Density-matrix bounds for singlet LaCl as its bond stretches, (8e, 9o)

The bond length is set to r = 2.2, 2.54, 3, 3.7, 4.3, 5.1 and 6.4 Å. At each point H is the Coulomb Hamiltonian of 8 electrons in the 9 natural orbitals of a ¹A₁ CASSCF/def2-SVP (core potential on La) solution, with 10 inner orbitals (6 a₁, 2 b₁, 2 b₂) kept full. This finite model is defined by its integrals in double precision, and its lower bounds say nothing about the continuum.

Orbitals at 2.54 Å (C2v labels; main atomic weights; outer means beyond the valence shells):
1 (b₁), 2 (b₂): Cl 3pπ
3 (a₁): σ on Cl; Cl 3p 84%, Cl 3s 10%
4 (a₁): σ on La; La 6s 76%, La 5d 21%
5 (a₁), 6 (a₂): La 5dδ
7 (a₁): outer Cl dσ
8 (b₁), 9 (b₂): outer Cl dπ

E(r) is H's lowest singlet eigenvalue, in millihartree (mEh) from −490.539 hartree. The correlation energy will mean its depth below the restricted Hartree–Fock solution of H that is reached from Φ, the closed-shell determinant of these orbitals with most weight in that state. How do the lower bounds hold up along this path, and do MP2 or coupled cluster fall below them?

Energy bounds are rounded outwards (lower ones down, upper ones up), and MP2, CCSD and CCSD(T) energies towards E. The bounds' gaps, and the percentages that follow, come from the printed numbers.

⟨H⟩ is linear in the one- and two-electron density matrices (the moments), so its minimum under conditions that every state obeys is a lower bound, here certified in interval arithmetic. The minimizing moments are called the optimum. With annihilators a, occupations n = a†a and their total N, ⟨B†B⟩ ≥ 0 for any linear combination B of monomials aa (D), a†a† (Q) or a†a (G). For aaa (T1) or a†aa (T2), the three-electron terms cancel in ⟨B†B + BB†⟩ ≥ 0. The moments are spin-invariant, and obey the sum rules ⟨X(N − 8)⟩ = ⟨XS_z⟩ = 0 for X = 1 or a†a.

Full CI gives the trial state Ψ (¹A₁), which is numerically exact, so the gaps below are the lower bounds' own slack.
r | natural occupations | weight of Φ | correlation energy | E ≤
2.2 Å | 1.99 1.99 1.98 1.75 0.13 0.13 0.02 0.02 0.02 | 0.85 | 62.7 | −7.056
2.54 Å | 1.99 1.99 1.98 1.67 0.16 0.16 0.02 0.01 0.01 | 0.82 | 62.9 | −63.108
3 Å | 1.99 1.99 1.98 1.54 0.23 0.23 0.02 0.01 0.01 | 0.75 | 64.8 | −41.737
3.7 Å | 1.99 1.99 1.98 1.37 0.31 0.31 0.01 0.01 0.01 | 0.68 | 68.4 | 19.963
4.3 Å | 1.99 1.99 1.98 1.31 0.35 0.35 0.01 0.01 0.01 | 0.64 | 69.9 | 60.287
5.1 Å | 1.99 1.99 1.98 1.26 0.38 0.36 0.01 0.01 0.01 | 0.62 | 70.8 | 95.775
6.4 Å | 1.99 1.99 1.98 1.22 0.43 0.35 0.01 0.01 0.01 | 0.60 | 72.1 | 131.165

Lower bounds, with each gap as a share of the correlation energy:
r | DQ | DQG | DQG+T1 | DQG+T1+T2
2.2 Å | −320 (499%) | −13.34 (10%) | −8.864 (2.9%) | −7.162 (0.17%)
2.54 Å | −451 (617%) | −68.58 (8.7%) | −64.555 (2.3%) | −63.187 (0.13%)
3 Å | −594 (852%) | −47.27 (8.5%) | −43.076 (2.1%) | −41.796 (0.091%)
3.7 Å | −734 (1102%) | 13.09 (10%) | 18.491 (2.2%) | 19.911 (0.076%)
4.3 Å | −819 (1258%) | 51.17 (13%) | 58.566 (2.5%) | 60.226 (0.087%)
5.1 Å | −896 (1401%) | 81.55 (20%) | 93.59 (3.1%) | 95.680 (0.13%)
6.4 Å | −968 (1525%) | 104.7 (37%) | 128.19 (4.1%) | 130.975 (0.26%)
mean seconds | 0.08 | 0.2 | 0.5 | 4.1

Next is the DQG optimum, uncertified. An eigenvalue is the least value of a condition's mean square over B with coefficients of norm 1 (– if above −10⁻⁵). At 6.4 Å another singlet is so close that the optimum may resemble a mixture of states.
r | DQG gap | largest difference from Ψ's occupations | T1 eigenvalue | T2 eigenvalue | gap closed by T1
2.2 Å | 6.284 | 0.0054 | −0.0050 | −0.0079 | 71%
2.54 Å | 5.472 | 0.0055 | −0.0050 | −0.0072 | 74%
3 Å | 5.533 | 0.0074 | −0.0051 | −0.0084 | 76%
3.7 Å | 6.873 | 0.015 | −0.0064 | −0.011 | 79%
4.3 Å | 9.117 | 0.026 | −0.0096 | −0.016 | 81%
5.1 Å | 14.225 | 0.056 | −0.016 | −0.031 | 85%
6.4 Å | 26.465 | 0.12 | −0.043 | −0.059 | 89%

At 2.54 Å, Ψ has the leading weights |222200000⟩ 0.816, |222020000⟩ 0.081, |222002000⟩ 0.081 (digits are occupations of that point's natural orbitals, in order). The DQG optimum violates T2, for example on orbitals 1 [Cl 3pπ], 3 [σ on Cl], 7 [outer Cl dσ] and 8 [outer Cl dπ]. Take B₁ = a†₈↓a₈↑a₃↑ and B₂ = a†₇↓a₈↑a₁↑ (braces are anticommutators).
rounded mean of | Ψ | DQG
{B₁†, B₁} = n₃↑n₈↑(1−n₈↓) + (1−n₃↑)(1−n₈↑)n₈↓ = n₈↓ + n₃↑n₈↑ − n₃↑n₈↓ − n₈↑n₈↓ | 0.0031 | 0.0015
{B₂†, B₂} = n₁↑(1−n₇↓)n₈↑ + (1−n₁↑)n₇↓(1−n₈↑) | 0.0022 | −0.0002
{B₁†, B₂} = −[n₈↑ + (1−n₈↑)]a†₃↑a†₇↓a₈↓a₁↑ = −a†₃↑a†₇↓a₈↓a₁↑ | 0.0017 | 0.0024
The last column's −0.0002 for B₂ is already impossible, and the cross term makes it worse. For B = B₁ − B₂, ⟨B†B + BB†⟩ = 0.0015 − 0.0002 − 2×0.0024 = −0.0035, against 0.0019 in Ψ. Alone, this 2×2 block gives E ≥ −68.13, closing 8.2% of the gap.

That optimum also violates T1, for example on orbitals 4 [σ on La] and 5, 6 [La 5dδ]. For B = a₆↑a₅↑a₄↓, {B†, B} = n₄↓n₅↑n₆↑ + (1−n₄↓)(1−n₅↑)(1−n₆↑) = 1 − n₄↓ − n₅↑ − n₆↑ + n₄↓n₅↑ + n₄↓n₆↑ + n₅↑n₆↑ has the rounded mean 0.0000 in Ψ, but −0.0015 in that optimum. Alone, this inequality gives E ≥ −68.48, closing 1.8% of the gap.

At 6.4 Å, where the DQG gap is largest in mEh, Ψ has the leading weights |222200000⟩ 0.603, |222020000⟩ 0.211, |222002000⟩ 0.171. The DQG optimum violates T1, for example on orbitals 4 [σ on La], 5 [La 5d] and 6 [La 5dδ]. Take B₁ = a₆↑a₅↓a₅↑ and B₂ = a₆↑a₄↓a₄↑.
rounded mean of | Ψ | DQG
{B₁†, B₁} = n₅↑n₅↓n₆↑ + (1−n₅↑)(1−n₅↓)(1−n₆↑) = 1 − n₅↑ − n₅↓ − n₆↑ + n₅↑n₅↓ + n₅↑n₆↑ + n₅↓n₆↑ | 0.612 | 0.467
{B₂†, B₂} = n₄↑n₄↓n₆↑ + (1−n₄↑)(1−n₄↓)(1−n₆↑) | 0.214 | 0.189
{B₁†, B₂} = [n₆↑ + (1−n₆↑)]a†₅↑a†₅↓a₄↓a₄↑ = a†₅↑a†₅↓a₄↓a₄↑ | −0.362 | −0.344
For B = B₁ + 2B₂, the last column gives ⟨B†B + BB†⟩ = 0.467 + 4×0.189 − 4×0.344 = −0.153, against 0.020 in Ψ. Alone, this 2×2 block gives E ≥ 104.9, closing 0.8% of the gap.

That optimum also violates T2, for example on orbitals 1 [Cl 3pπ], 4 [σ on La] and 5 [La 5d]. Take B₁ = a†₅↓a₄↑a₁↑ and B₂ = a†₄↓a₅↑a₁↑.
rounded mean of | Ψ | DQG
{B₁†, B₁} = n₁↑n₄↑(1−n₅↓) + (1−n₁↑)(1−n₄↑)n₅↓ = n₅↓ + n₁↑n₄↑ − n₁↑n₅↓ − n₄↑n₅↓ | 0.611 | 0.551
{B₂†, B₂} = n₁↑(1−n₄↓)n₅↑ + (1−n₁↑)n₄↓(1−n₅↑) | 0.216 | 0.195
{B₁†, B₂} = −[n₁↑ + (1−n₁↑)]a†₄↑a†₄↓a₅↓a₅↑ = −a†₄↑a†₄↓a₅↓a₅↑ | 0.362 | 0.344
In the last column the cross term's size exceeds the Cauchy–Schwarz limit √(0.551×0.195) = 0.328. For B = B₁ − 2B₂, ⟨B†B + BB†⟩ = 0.551 + 4×0.195 − 4×0.344 = −0.045, against 0.027 in Ψ. Alone, this 2×2 block gains next to nothing.

MP2, CCSD (iterated from the CISD amplitudes) and CCSD(T) are floating-point values for the same H, on the restricted Hartree–Fock solution that Φ relaxes to.
r | HOMO–LUMO gap (hartree) | MP2 | CCSD | CCSD(T)
2.2 Å | 0.23 | 9.9 | −6.82 | −6.998
2.54 Å | 0.23 | −44.2 | −62.970 | −63.082
3 Å | 0.23 | −18.8 | −41.640 | −41.718
3.7 Å | 0.24 | 48.5 | 20.056 | 19.996
4.3 Å | 0.24 | 91.4 | 60.376 | 60.325
5.1 Å | 0.23 | 128.4 | 95.855 | 95.809
6.4 Å | 0.16 | 164.7 | 131.214 | 131.190
All the values shown lie above the upper bounds, and so above E.

One point's lower bound and another's upper bound enclose E(6.4 Å) − E(2.54 Å), which the trial energies put at 194.273.
conditions | at least | at most | width over that
DQG | 104.7 − (−63.108) = 167.808 | 131.165 − (−68.58) = 199.745 | 16%
DQG+T1 | 128.19 − (−63.108) = 191.298 | 131.165 − (−64.555) = 195.72 | 2.3%
DQG+T1+T2 | 130.975 − (−63.108) = 194.083 | 131.165 − (−63.187) = 194.352 | 0.14%
DQG proves that 2.54 Å is the lowest of these points in this orbital space, whereas DQ cannot rule out 2.2 Å, 3 Å, 3.7 Å, 4.3 Å, 5.1 Å or 6.4 Å.